Bounds on the spin states of a dimer of edge-sharing t₂g ions with nine electrons

The cluster has six orbitals and nine electrons, with model parameters in eV:
- ion A: orbitals xz, yz and xy at ε = 0, with xz and yz raised by 0.5; U = 4, J = 0.8
- ion B: orbitals xz, yz and xy at ε = −0.5, with xz and yz raised by 0.5; U = 4, J = 0.8
Each atom has Σ εᵢnᵢ + U Σ nᵢ↑nᵢ↓, plus Kanamori's (U − 5J/2)nᵢnⱼ − 2J Sᵢ·Sⱼ + J(c†ᵢ↑c†ᵢ↓cⱼ↓cⱼ↑ + h.c.) for each pair of its orbitals. The hopping −t Σσ (c†ᵢσ cⱼσ + h.c.) has t = 1.4 for A(xy)–B(xy); t = −0.2 for A(xz)–B(yz) and A(yz)–B(xz).

E(S) is this finite model's lowest energy with total spin S, measured from 37.6 eV, the rounded minimum without hopping. Which spin is lowest, and how much of the Hilbert space does a proof need?

Bounds are rounded outwards (lower ones down, upper ones up). Unless stated otherwise, differences and percentages come from the printed numbers, and those marked ≤ are rounded up.

Write n(s) for an atom with n electrons and spin s. The atomic multiplets used below are
- A: 3(3/2) at 5.8; 3(1/2) at 8.2; 4(1) at 14.6 and 15.1; 4(0) at 16.2 and 16.7; 5(1/2) at 25.5 and 26; 6(0) at 38
- B: 3(3/2) at 4.3; 3(1/2) at 6.7; 4(1) at 12.6 and 13.1; 4(0) at 14.2 and 14.7; 5(1/2) at 23 and 23.5; 6(0) at 35

Sort the states of spin S into classes by the multiplet on each atom. If a state's parts have lengths xₖ, then ⟨H⟩ ≥ Σ fₖxₖ² − 2Σ τₖₗxₖxₗ, where fₖ is class k's atomic energy and τₖₗ, for l < k, is the norm of the hopping between two classes. So this comparison matrix's lowest eigenvalue bounds E(S) from below. H also conserves the parity of the electron count in each of {A(xz), B(yz)}, {A(yz), B(xz)} and {A(xy), B(xy)}, so each parity sector can have its own matrix, and E(S) is at least the least of their bounds. Numerically a lowest state lies in (odd, odd, odd) for S = 1/2 and 3/2. There the matrix has 10 classes for S = 1/2 and six classes for S = 3/2.

class | A B | f | τ to earlier rows, S = 1/2 | τ to earlier rows, S = 3/2 | x² at the bound, S = 3/2 | true weight
1 | 4(1) 5(1/2) | 14.6 + 23.5 − 37.6 = 0.5 | – | – | 0.083 | 0.083
2 | 4(1) 5(1/2) | 15.1 + 23 − 37.6 = 0.5 | – | – | 0.500 | 0.500
3 | 5(1/2) 4(1) | 25.5 + 13.1 − 37.6 = 1 | 0.141 to 1, 0.700 to 2 | 0.283 to 1, 1.40 to 2 | 0.361 | 0.361
4 | 5(1/2) 4(1) | 26 + 12.6 − 37.6 = 1 | 0.141 to 2 | 0.283 to 2 | 0.028 | 0.028
5 | 4(0) 5(1/2) | 16.2 + 23.5 − 37.6 = 2.1 | 0.245 to 3 | no such state | – | –
6 | 4(0) 5(1/2) | 16.7 + 23 − 37.6 = 2.1 | 1.21 to 3, 0.245 to 4 | no such state | – | –
7 | 5(1/2) 4(0) | 25.5 + 14.7 − 37.6 = 2.6 | 0.245 to 1, 1.21 to 2, 0.141 to 5, 0.700 to 6 | no such state | – | –
8 | 5(1/2) 4(0) | 26 + 14.2 − 37.6 = 2.6 | 0.245 to 2, 0.141 to 6 | no such state | – | –
9 | 3(3/2) 6(0) | 3.2 | no such state | 1.40 to 1, 0.283 to 2 | 0.023 | 0.023
10 | 6(0) 3(3/2) | 4.7 | no such state | 0.283 to 3, 1.40 to 4 | 0.005 | 0.005
11 | 3(1/2) 6(0) | 5.6 | 1.40 to 1, 0.245 to 2, 1.40 to 5, 0.245 to 6 | no such state | – | –
12 | 6(0) 3(1/2) | 7.1 | 0.245 to 3, 1.40 to 4, 0.245 to 7, 1.40 to 8 | no such state | – | –

With their entries unrounded, the matrices' lowest eigenvalues are at least −0.7846 and −0.8171. Next, keep all states below a cut in f. Alone they give an upper bound. Keeping their coupling to the rest, whose own block is replaced by floors from its comparison matrix, gives a lower bound. For S = 3/2 the cuts keep 9, 18 and 20 of 20 states. The last row is a verified diagonalization, and the others took 0.2 s in all.

method | E(1/2) | E(3/2)
classes by charge alone | ≥ −2.321 | ≥ −1.610
classes by multiplet | ≥ −0.825 | ≥ −0.818
classes by multiplet and parity | ≥ −0.785 | ≥ −0.818
cut at 1 eV | [−0.785, −0.019] | [−0.818, −0.070]
cut at 3 eV | [−0.468, −0.439] | [−0.818, −0.726]
cut at 6 eV | [−0.468, −0.457] | [−0.818, −0.817]
all states | [−0.4679, −0.4678] | [−0.8171, −0.8170]

For S = 3/2 the multiplet bound in the sector shown is tight to 10⁻⁶ eV before rounding. The ground state is a quartet, and the doublet is 349.1 to 349.3 meV higher. Given its upper bound, the rows down to classes by multiplet and parity already exclude the other spin shown.

With every hopping scaled, the bound by multiplet and parity and a numerical eigenvector give these brackets.

factor | E(1/2) | E(3/2) | width/|E(3/2)|
0.25 | [−0.00435, −0.00424] | [−0.00496, −0.00495] | –
0.5 | [−0.0195, −0.0171] | [−0.04504, −0.04503] | ≤0.03%
1.5 | [−1.811, −1.659] | [−1.63025, −1.63024] | ≤0.01%
2 | [−3.155, −3.005] | [−2.46620, −2.46619] | ≤0.01%